Bounds from concavity in the periodic Anderson model on the cross-linked ladder at n = 3

Spin-½ electrons move on an infinite one-dimensional lattice with sites A and B in each cell. Each site i also has a second orbital, labelled i′. Each cell's bonds, with the far end's cell offset in brackets, are of three types:
  α (legs): A–A(1), B–B(1), with t = 1
  β (rungs): A–B, with t = 1
  γ (diagonals): A–B(1), B–A(1), with t = 0.25
Each site has five bonds.

  H = −Σ_bonds t T_ij + Σ_sites [U₂ d_i′ − v T_ii′],

with T_ij = Σ_σ (c†_iσ c_jσ + h.c.), n_i = n_i↑ + n_i↓ and d_i = n_i↑ n_i↓. Here U₂ = 8 and v = 0.5. There are n = 3 electrons per site, or 6 per cell, and e is the ground-state energy per site. What do energy bounds at other values of U₂ prove about w = ⟨∂H/∂U₂⟩ per site, in any ground state at U₂ = 8?

Bounds on e and w are rounded outwards (lower ones down, upper ones up). Gaps come from the printed numbers.

Here w = ⟨d_i′⟩, averaged over equivalent terms. The ground state at U₂ = 8 is a trial state at any other U₂, so e(U₂) ≤ e(8) + (U₂ − 8)w. A lower bound at a larger U₂ therefore limits w from below, and one at a smaller U₂ from above.

Lower bounds come from Anderson's argument. In a symmetry-averaged state equivalent terms have equal means, so one cell of H − μ Σ (n_i + n_i′) has the same mean as any cluster operator h with the same total coefficient for each type of term. That mean is at least the lowest level of h over all particle numbers. All sites are equivalent. The coefficients are optimized on the sites A0 B0 A1, and then on A0 B0 A1 B1, in 2 s a point. Sites are named by position, so B1 is site B of cell 1. Upper bounds are from matrix-product states of bond dimension up to 56. The gap between the two is given relative to the energy that the upper bound gains over uncorrelated sites, filled at random so as to minimize just the on-site terms. No gap is given where the gain is under 0.01.

At U₂ = 8, with sites numbered from 1 as listed, the coefficients on three sites, at μ = 4.07, round to
  h = −0.77 T_11′ − 0.23 T_33′ − 2 T_13 − T_12 − 0.5 T_23 + 10.15 d_1′ + 2.42 d_2′ + 3.43 d_3′ − 5.99 n_1 − 0.21 n_2 − 1.94 n_3 − 4.2 n_1′ − 2.42 n_2′ − 1.52 n_3′.
With 0, 1, 2, … electrons the lowest levels are about 0.00, −7.16, −14.32, −18.26, −20.68, −22.30, −23.50, −24.448, −24.474, −24.488, −24.488, −22.56, −16.56. The proved minimum gives e ≥ [−24.4882 + 4.07 × 6]/2 = −0.0341.

At U₂ = 16, the coefficients on three sites, at μ = 3.23, round to
  h = −0.34 T_11′ − 0.33 T_22′ − 0.33 T_33′ − 2 T_13 − T_12 − 0.5 T_23 + 10.8 d_1′ + 10.55 d_2′ + 10.65 d_3′ − 2.3 n_1 − 2.03 n_2 − 2.13 n_3 − 2.02 n_1′ − 2.27 n_2′ − 2.17 n_3′.
The levels are about 0.00, −4.70, −9.40, −11.80, −14.00, −16.01, −17.74, −19.17, −19.36, −19.412, −11.12, −2.63, 6.16. The proved minimum gives e ≥ [−19.4122 + 3.23 × 6]/2 = −0.0161.

The table's other lower bounds, including all those on 4 sites, come from separate certificates that are not shown. Unless stated otherwise, what follows uses the better lower bound in each row.
U₂ | lower bound, 3 sites | lower bound, 4 sites | upper bound | uncorrelated sites | gap
0 | −2.3464 | −2.1239 | – | – | –
2 | −0.6453 | −0.5206 | – | – | –
4 | −0.0907 | −0.0874 | −0.0752 | −0.0616 | 90%
6 | −0.0485 | −0.0477 | – | – | –
8 | −0.0341 | −0.0337 | −0.0325 | −0.0311 | –
12 | −0.0217 | −0.0216 | – | – | –
16 | −0.0161 | −0.0160 | −0.0157 | −0.0156 | –
24 | −0.0106 | −0.0106 | – | – | –
32 | −0.0079 | −0.0079 | – | – | –

The chords from U₂ = 8 are:
  to 0: w ≤ (−0.0325 + 2.1239)/8 ≤ 0.262
  to 2: w ≤ (−0.0325 + 0.5206)/6 ≤ 0.082
  to 4: w ≤ (−0.0325 + 0.0874)/4 ≤ 0.014
  to 6: w ≤ (−0.0325 + 0.0477)/2 ≤ 0.008
  to 12: w ≥ (−0.0216 + 0.0325)/4 ≥ 0.002
  to 16: w ≥ (−0.0160 + 0.0325)/8 ≥ 0.002
  to 24: w ≥ (−0.0106 + 0.0325)/16 ≥ 0.001
  to 32: w ≥ (−0.0079 + 0.0325)/24 ≥ 0.001
So 0.002 ≤ w ≤ 0.008, from U₂ = 12 and 6. The trial state has 0.004 (uncertified). With three sites the range is 0.002 to 0.008.

At U₂ = 4 the best chords go to 6 and 2: w ≥ (−0.0477 + 0.0752)/2 ≥ 0.013 and w ≤ (−0.0752 + 0.5206)/2 ≤ 0.223, against 0.027 in the trial state.
At U₂ = 16 the best chords go to 24 and 12: w ≥ (−0.0106 + 0.0157)/8 ≥ 0.000 and w ≤ (−0.0157 + 0.0216)/4 ≤ 0.002, against 0.001 in the trial state.
Thus w falls by at least 0.011 from U₂ = 4 to 16. Concavity also fills in the table: e(10) is at least the average of −0.0337 and −0.0216, so at least −0.0277, and at most −0.0325 + 2 × (0.008) ≤ −0.0165.